Closed-form bounds for a C₂₄H₁₈ hydrocarbon with four hexagons in the Hubbard model

The molecule is C₂₄H₁₈, with the SMILES C=Cc1ccc2cc3ccccc3c(C=Cc3ccccc3)c2c1. Its 24 carbons, numbered in that order, have one π orbital each, and the 27 bonds are 1–2–…–22, 23–24, 3–24, 6–23, 8–13, 14–23 and 17–22. The Hamiltonian is H = −t Σ hᵢⱼ + U Σ nᵢ↑nᵢ↓, where hᵢⱼ = Σσ (c†ᵢσ cⱼσ + h.c.) hops along a bond. Here t = 1 and U = 2.4, so energies are in units of t.

We bracket E₀, the lowest energy of this finite lattice model with 24 π electrons, from the bond graph and its spectrum. Working figures are rounded, while bounds come from interval arithmetic.

Bounds are rounded outwards (lower ones down, upper ones up), and working figures to the nearest. Gaps and percentages come from the printed bounds, and a percentage after “at least” is rounded down.

The graph is bipartite, with the 12 atoms 1, 3, 5, 7, 9, 11, 13, 15, 17, 19, 21 and 23 on one sublattice and 12 on the other, so by Lieb's theorem the ground state has spin 0. Its adjacency matrix A has no zero eigenvalues, and the eigenvalues are ±x, where y = x² solves y¹² − 27y¹¹ + 314y¹⁰ − … + 64 = 0. So x = 2.4892, 2.1440, 2.0793, 1.7089, 1.6022, 1.3184, 1.1787, 1 (twice), 0.8061, 0.7326 and 0.2869. Dropping the repulsion gives E₀ ≥ −2Σx ≥ −32.693.

At half filling the repulsion equals 1.2Σ(nᵢ − 1)². Give each atom all of its repulsion and half of each hop. Its d neighbours act as one orbital with hopping √d/2, so that star's lowest energy is 0.6 − √(0.36 + d). With one of degree 1, 16 of degree 2 and seven of degree 3, E₀ ≥ −0.5662 − 16×0.9363 − 7×1.2331 = −24.1787.

Langer and Mattis's bound splits H − 14.4 by spin, into two copies of Tσ + 0.6Σsᵢ(nᵢσ − ½), where Tσ is one spin's hopping and sᵢ = 2nᵢ,−σ − 1 = ±1 is conserved. With s the diagonal matrix of those signs, each is at least −½tr√(A² + 0.36 − 0.6(As + sA)). Changing sign on one sublattice reverses only the last term, so by concavity it can be dropped:
E₀ ≥ 14.4 − tr√(A² + 0.36) ≈ 14.4 − 2(2.5605 + 2.2264 + 2.1641 + 1.8112 + 1.7109 + 1.4485 + 1.3226 + 2×1.1662 + 1.0049 + 0.9469 + 0.6651) = −21.9870, and the certified bound is E₀ ≥ −21.987.

For upper bounds, let the two spins fill the negative levels of −A with opposite staggered potentials ±Δ. At Δ = 0.4, with ω = √(x² + Δ²), each eigenvalue ±x contributes −x²/ω to the hopping energy and Δ/ω to the total staggered moment.

x | eigenvalues | ω | x²/ω | Δ/ω
2.4892 | 2 | 2.521 | 2.458 | 0.159
2.1440 | 2 | 2.181 | 2.108 | 0.183
2.0793 | 2 | 2.117 | 2.042 | 0.189
1.7089 | 2 | 1.755 | 1.664 | 0.228
1.6022 | 2 | 1.651 | 1.555 | 0.242
1.3184 | 2 | 1.378 | 1.261 | 0.290
1.1787 | 2 | 1.245 | 1.116 | 0.321
1.0000 | 4 | 1.077 | 0.929 | 0.371
0.8061 | 2 | 0.900 | 0.722 | 0.444
0.7326 | 2 | 0.835 | 0.643 | 0.479
0.2869 | 2 | 0.492 | 0.167 | 0.813

The hopping energy is −31.188, and the moment per atom is m = 0.3408. Each atom's double occupancy is (1 − mᵢ²)/4, and uneven moments only lower the total, so this spin-density wave's repulsion is at most 14.4(1 − m²) ≈ 12.728, and E₀ ≤ −18.459. A self-consistent unrestricted determinant reaches −18.517, with |n↑ − n↓| = 0.61 (1), 0.49 (7, 16), 0.46 (2), 0.44 (15), 0.43 (24), 0.40 (5), 0.39 (4), 0.38 (9), 0.36 (12, 14), 0.34 (11, 18, 22), 0.33 (10), 0.32 (20), 0.31 (3), 0.30 (19, 21), 0.29 (23), 0.28 (6, 13) and 0.26 (8, 17) on the atoms in brackets.

The free determinant Φ can also be mixed with Σ(nᵢ↑ − ½)(nᵢ↓ − ½)Φ. Φ's bond orders pᵢⱼ = (sign A)ᵢⱼ run from 0.415 on 2–3 to 0.904 on 1–2. Before rounding, they have Σp⁴ = 4.5099 over all pairs and Σp³ = 6.5978 over bonds. By Wick's theorem the new state has norm² v = (24 + 2×4.5099)/16 = 2.0637, and lies (32.6926 + 2×6.5978)/(4v) = 5.5590 above Φ. This two-state mixture has about −18.2926 + 2.7795 − √(2.7795² + 5.76v), and gives E₀ ≤ −19.941.

With the two-state mixture, −21.987 ≤ E₀ ≤ −19.941, a gap of 10% of that state's binding energy from separate atoms. A matrix-product state of bond dimension 200 reaches −20.645, so at least 34% of that gap is on the upper side. The ground state is also a trial state at any other U′, with energy E₀ + (U′ − 2.4)D, where D = Σ⟨nᵢ↑nᵢ↓⟩. Langer and Mattis's bound is −27.421 at U′ = 1 and −16.563 at U′ = 4.5, so (−16.563 + 20.645)/2.1 ≤ D ≤ (−20.645 + 27.421)/1.4. The mean double occupancy D/24 therefore lies between 0.080 and 0.202.